A spin-1 Coulomb problem with Rashba coupling, in a Zeeman field

In effective atomic units, H = ½p² + (S_xp_y − S_yp_x) − 0.25S_z − 1/r, with spin-1 matrices S. Enclose E, the lowest level with J_z = L_z + S_z = 1, in the 2D continuum.

Bounds, including intermediate ones, are rounded outwards (lower ones down, upper ones up), and each ε up to which W ≥ 0 is proved is rounded down. Gaps and percentages come from the printed numbers.

Without the attraction, H₀ has the lowest band ½p² − √(p_y² + p_x² + 0.25²). At its minimum the spin makes an angle with the field whose cosine is 0.25, and the energy is E₀ = −1²/2 − 0.25²/2 = −0.53125.

Absorbing the coupling into a matrix gauge field costs at most (1 + 1)/2, so the diamagnetic inequality gives E ≥ −2 − 1 − 0.25 = −3.25. Giving 0.33p² to the attraction puts its lowest level in this sector, n = 1/2, at −2/0.66. Then the band of H₀ − 0.33p² starts at −1²/0.68 − 0.34·0.25²/2 ≥ −1.482. Together, E ≥ −4.513. From above, the trial function e^(−λr) with n, m, spin = 1/2, 0, +1 has ⟨H⟩ = 0.5λ² − 2λ − 0.25, and λ = 2 gives E ≤ −2.25.

To prove E ≥ ε, show that H − ε has no negative eigenvalue. For a share t of the kinetic energy, write H − ε = [t(p² + λ²)/2 − 1/r] + W. The bracket is diagonal in the Sturmians, which are Coulomb functions with the common exponent λ and ⟨1/r⟩ = 1. Its entries are tλn − 1, with n = radial nodes + |m| + ½, so only the first few are negative. If W ≥ 0, then W ≥ WP(PWP)⁻¹PW for any projector P (Aronszajn), and with P on a few Sturmians that leaves a finite matrix. For one function φ, with w = ⟨s, Wφ⟩ on each Sturmian s, the determinant changes sign, so that one negative eigenvalue is lifted, if ⟨φ, Wφ⟩ + Σw²/(tλn − 1) < 0. Sturmians left out of a table have w = 0.

Take t = 0.56, λ = 2.5 and ε = −2.91. Then the band of H₀ − 0.28p² starts at −1²/0.88 − 0.44·0.25²/2 ≥ −1.15012. That is at least ε + tλ²/2 = −1.16, so W ≥ 0. For the single Sturmian φ with n, m, spin = 1/2, 0, +1,
  Wφ = [0.55/r − 0.215 + (S_xp_y − S_yp_x) − 0.25S_z]φ.
The table has each operator's element between s and φ at λ = 1. By scaling, w is their sum with the weights −0.215/2.5 = −0.086, 1 and −0.25/2.5 = −0.1, plus 0.55 for s = φ.
s (n, m, spin) | overlap | S_xp_y − S_yp_x | S_z | w | tλn − 1 | w²/(tλn − 1)
1/2, 0, +1 | 1/2 | 0 | 1/2 | 0.4570 | −0.3 | −0.6962
3/2, 0, +1 | −1/2 | 0 | −1/2 | 0.09300 | 1.1 | 0.007863
3/2, 1, 0 | 0 | 1/2 | 0 | 0.5000 | 1.1 | 0.2273
The last column and ⟨φ, Wφ⟩ = 0.4570 add up to −0.0040 < 0. That lifts the bracket's only negative entry, so E ≥ −2.91.

A mixture φ = Σ c·s does better, at t = 0.53, λ = 2.5 and ε = −2.76. Then the band of H₀ − 0.265p² starts at −1²/0.94 − 0.47·0.25²/2 ≥ −1.07852. That covers ε + tλ²/2 = −1.10375. With ⟨X⟩ for ⟨s, Xφ⟩ at λ = 2.5,
  w = ⟨s, Wφ⟩ = 1.175·n·c − 0.365⟨1⟩ + ⟨S_xp_y − S_yp_x⟩ − 0.25⟨S_z⟩.
s (n, m, spin) | c | ⟨1⟩ | ⟨S_xp_y − S_yp_x⟩ | ⟨S_z⟩ | w | tλn − 1 | w²/(tλn − 1)
1/2, 0, +1 | 20 | 4.200 | −1.500 | 4.200 | 7.667 | −0.3375 | −174.2
3/2, 0, +1 | −1 | −4.600 | 0 | −4.600 | 1.067 | 0.9875 | 1.2
3/2, 1, 0 | −3 | −1.800 | 10.00 | 0 | 5.370 | 0.9875 | 29.20
5/2, 0, +1 | 0 | 0.4000 | 1.500 | 0.4000 | 1.254 | 2.3125 | 0.68
5/2, 1, 0 | 0 | 1.039 | −0.8660 | 0 | −1.245 | 2.3125 | 0.67
5/2, 2, −1 | 0 | 0 | −3.674 | 0 | −3.674 | 2.3125 | 5.837
Here Σ cw = 136.2 and the last column sums to −136.6. Their total is negative, so E ≥ −2.76.

Now P takes all Sturmians with n ≤ N. The upper bound is Rayleigh–Ritz's in the same shells, with its own λ, and both are checked in interval arithmetic.
N | functions | λ | t | lower | upper | gap/binding | seconds, given λ
1/2 | 1 | 2.4 | 0.58 | −2.91 | −2.25 | 0.30 | 0.009
3/2 | 3 | 2.3 | 0.58 | −2.755 | −2.675 | 0.036 | 0.009
5/2 | 6 | 2.4 | 0.555 | −2.74130 | −2.7385 | 0.0013 | 0.01
9/2 | 12 | 2.4 | 0.555 | −2.7406813 | −2.7406711 | 4.6e-6 | 0.01
13/2 | 18 | 2.4 | 0.55 | −2.740679116 | −2.740679081 | 1.6e-8 | 0.009
The binding energy obeys 2.209429081 ≤ E₀ − E ≤ 2.209429116, and relative gaps use its lower end. The earlier lower bounds fall short of the best upper one by 23% (diamagnetic inequality), 80% (shared kinetic energy), 7.7% (one-function projection) and 0.87% (mixture).

Perturbation theory from −2 adds −0.25 at first order, and −0.5 (|m| = 1) at second order. Its total, −2.75000, is below the best lower bound by 0.42% of the binding energy.

At N = 5/2 and λ = 2.4, a small t leaves more Sturmians with tλn < 1, and a large t makes W ≥ 0 fail sooner:
t | 1/(tλ) | W ≥ 0 is proved up to ε = | lower
0.06 | 6.94 | −0.735 | none found
0.1 | 4.17 | −0.872 | none found
0.3 | 1.39 | −1.601 | −2.7466
0.555 | 0.751 | −2.736 | −2.74130
0.77 | 0.541 | −4.399 | −4.40

The best Ritz function's moments (uncertified), with the first trial's in brackets, are ⟨1/r⟩ ≈ 4.03 (4.00), ⟨r⟩ ≈ 0.494 (0.500), ⟨S_xp_y − S_yp_x⟩ ≈ −1.03 (0) and ⟨S_z⟩ ≈ 0.840 (1.00). The weights of abs(m) = 0, 1 and 2 are 0.8526, 0.1344 and 0.0130.

Varying the Zeeman field:
Zeeman field | E₀ | binding at least | at most
0 | −0.5 | 2.0347 | 2.0349
0.125 | −65/128 | 2.1288 | 2.1289
0.25 | −0.53125 | 2.2094 | 2.2095
0.5 | −0.625 | 2.3288 | 2.3289
1 | −1 | 2.3957 | 2.3958

The sector's lowest level of H + gS_z is concave in g, and its slope is the mean ⟨S_z⟩. So the chords between lower bounds at ±g and E ≤ −2.740679081 enclose that mean.
g | lower at g | lower at −g | mean ≥ | ≤
0.07 | −2.682198684 | −2.799729923 | 0.8354 | 0.8436
0.007 | −2.734804634 | −2.746559298 | 0.83920 | 0.84004
0.0008 | −2.740007457 | −2.741350849 | 0.83953 | 0.83971